Classical Heisenberg spins on the kagome bilayer, with J₁, J₁′, J₂ and J₃

The infinite kagome bilayer consists of the integer points (x, y, z) with z = 0 or 1, and x and y not both even, with metric R² = x² + xy + y² + z². Each site has a classical unit vector S in three dimensions, and H = Σ J Sᵢ·Sⱼ, counting each pair once, with couplings labelled by symmetry class.

class | R² | example | pairs per site
1 | 1 | (1,0,0) to (0,1,0), Δz = 0 | 2
1′ | 1 | (1,0,0) to (1,0,1), Δz = ±1 | 1/2
2 | 2 | (0,1,0) to (1,0,1) | 2
3 | 3 | (−1,0,0) to (0,1,0) | 2

Bound the ground-state energy per site, E₀, for (J₁, J₁′, J₂, J₃) = (10, 7, 4, 2), (−3, 2, −1, 1), (6, −6, −3, −2) and (4, −4, 3, 2).

The Luttinger–Tisza method relaxes |S| = 1 on every site to ⟨|S|²⟩ = 1 on average. The energy is then a quadratic form in Fourier modes, so E₀ ≥ min λ(k), where λ is the lowest eigenvalue of Λ = ½ Σ J e^(ik·r), summed over the separations r from one sublattice to another. Here k·r = ux + vy, and the sublattices are those of (0,1,0), (1,0,0), (0,1,1), (1,0,1), (1,1,0) and (1,1,1). The nonzero upper entries are
Λ₁₂ = Λ₃₄ = J₁ cos(u−v) + J₃ cos(u+v)
Λ₁₃ = Λ₂₄ = Λ₅₆ = (1/2)J₁′
Λ₁₄ = Λ₂₃ = J₂ cos(u−v)
Λ₁₅ = Λ₃₆ = J₁ cos u + J₃ cos(u−2v)
Λ₁₆ = Λ₃₅ = J₂ cos u
Λ₂₅ = Λ₄₆ = J₁ cos v + J₃ cos(2u−v)
Λ₂₆ = Λ₄₅ = J₂ cos v

Symmetric points of the zone, with some exact eigenvalues, are:
k₁ = (0°, 0°): (J₁′ − 2J₁ − 2J₂ − 2J₃)/2 (×2), (2J₂ − 2J₁ − J₁′ − 2J₃)/2 (×2), (4J₁ − J₁′ − 4J₂ + 4J₃)/2, (4J₁ + J₁′ + 4J₂ + 4J₃)/2
k₂ = (90°, 0°): (2J₁ − J₁′ − 2J₂ − 2J₃)/2, −J₁′/2, (J₁′ + 2J₃ − 2J₁ − 2J₂)/2, J₁′/2, (2J₁ + J₁′ + 2J₂ − 2J₃)/2, (2J₂ + 2J₃ − 2J₁ − J₁′)/2
k₃ = (−60°, 60°): (J₁ − J₁′ − J₂ − 2J₃)/2 (×2), (J₁ + J₁′ + J₂ − 2J₃)/2 (×2), (J₁′ + 4J₃ − 2J₁ − 2J₂)/2, (2J₂ + 4J₃ − 2J₁ − J₁′)/2

For (10, 7, 4, 2), in terms of each class's mean C = ⟨Sᵢ·Sⱼ⟩, the energy per site is E = 20C₁ + (7/2)C₁′ + 8C₂ + 4C₃ ≥ −71/2. A squared sum of the spins a, b, c, … of a cluster is never negative, and averaging it over the cluster's symmetry images constrains these means. Brackets give the classes of its pairs.
On the equilateral triangle a (1,0,0), b (0,1,0), c (1,1,0) [all pairs in class 1], ⟨|a + b + c|²⟩ = 3 + 6C₁, so L₁ = 1 + 2C₁ ≥ 0.
On the equilateral triangle a (1,−1,0), b (−1,0,0), c (0,1,0) [all pairs in class 3], ⟨|a + b + c|²⟩ = 3 + 6C₃, so L₂ = 1 + 2C₃ ≥ 0.
On a (1,0,0), b (0,1,0), c (1,1,0), d (1,0,1), e (0,1,1), f (1,1,1) [ab, ac, bc, de, df, ef in class 1; ad, be, cf in 1′; ae, af, bd, bf, cd, ce in 2], ⟨|a + b + c + d + e + f|²⟩ = 6 + 12C₁ + 6C₁′ + 12C₂, so L₃ = 1 + 2C₁ + C₁′ + 2C₂ ≥ 0. So E + 25/2 = 6L₁ + 2L₂ + 4L₃ + (1/2)(1 − C₁′) ≥ 0.
In floating point, λ = −25/2, −17/2, −13/2 at the symmetric points. The least found is −25/2, at k₁.
Coplanar spins at azimuth k·r + φ on the site at r (one φ for each sublattice), with k = (0°, 0°), φ = (0°, −120°, 0°, −120°, 120°, 120°), all at polar angle 90° (as whenever none is given), have C = (−1/2, 1, −1/2, −1/2) and E = −25/2. So E₀ = −25/2. Relative to the size of the upper bound, the gaps were 184% (bonds) and 0 (squares). The lower bound used only ⟨|S|²⟩ = 1, so it holds for every mode. The uniform mode has eigenvalue 71/2, so at magnetization M, E ≥ −25/2 + 48M², and a field h ≥ 96, which adds −hM, saturates the spins.

For (−3, 2, −1, 1), E = −6C₁ + C₁′ − 2C₂ + 2C₃ ≥ −11.
On (1,0,0), (−1,1,0), (0,1,0) [ac, bc in 1; ab in 3], ⟨|2c − a − b|²⟩ = 6 − 8C₁ + 2C₃, so L₄ = 3 − 4C₁ + C₃ ≥ 0.
On the tetrahedron a (1,−1,0), b (1,0,0), c (0,1,0), d (1,0,1) [ab, bc in 1; bd in 1′; ad, cd in 2; ac in 3], ⟨|b + d − a − c|²⟩ = 4 − 4C₁ + 2C₁′ − 4C₂ + 2C₃, so L₅ = 2 − 2C₁ + C₁′ − 2C₂ + C₃ ≥ 0. So E + 5 = L₄ + L₅ ≥ 0.
Here λ = −5, −4, −3 at the symmetric points. The least found is −5, at k₁.
Collinear spins with k = (0°, 0°), φ = (0°, 0°, 0°, 0°, 0°, 0°) have C = (1, 1, 1, 1) and E = −5. So E₀ = −5. The gaps were 120% (bonds) and 0 (squares).

For (6, −6, −3, −2), E = 12C₁ − 3C₁′ − 6C₂ − 4C₃ ≥ −25.
On the sites of L₃, ⟨|a + b + c − d − e − f|²⟩ = 6 + 12C₁ − 6C₁′ − 12C₂, so L₆ = 1 + 2C₁ − C₁′ − 2C₂ ≥ 0. So E + 10 = 3L₁ + 3L₆ + 4(1 − C₃) ≥ 0.
Here λ = −4, −8, −10 at the symmetric points. The least found is −10, at k₃.
Coplanar spins with k = (60°, −60°), φ = (0°, 0°, 180°, 180°, 180°, 0°) have C = (−1/2, −1, 1/2, 1) and E = −10. So E₀ = −10. The gaps were 150% (bonds) and 0 (squares).

For (4, −4, 3, 2), E = 8C₁ − 2C₁′ + 6C₂ + 4C₃ ≥ −20. Better, E + 11 = L₁ + 2L₂ + 3L₃ + 5(1 − C₁′) ≥ 0.
Here λ = −11, −7, −5 at the symmetric points. The least found is −11, at k₁.
Coplanar spins with k = (0°, 0°), φ = (0°, 120°, 0°, 120°, −120°, −120°) have C = (−1/2, 1, −1/2, −1/2) and E = −11. So E₀ = −11. The gaps were 82% (bonds) and 0 (squares).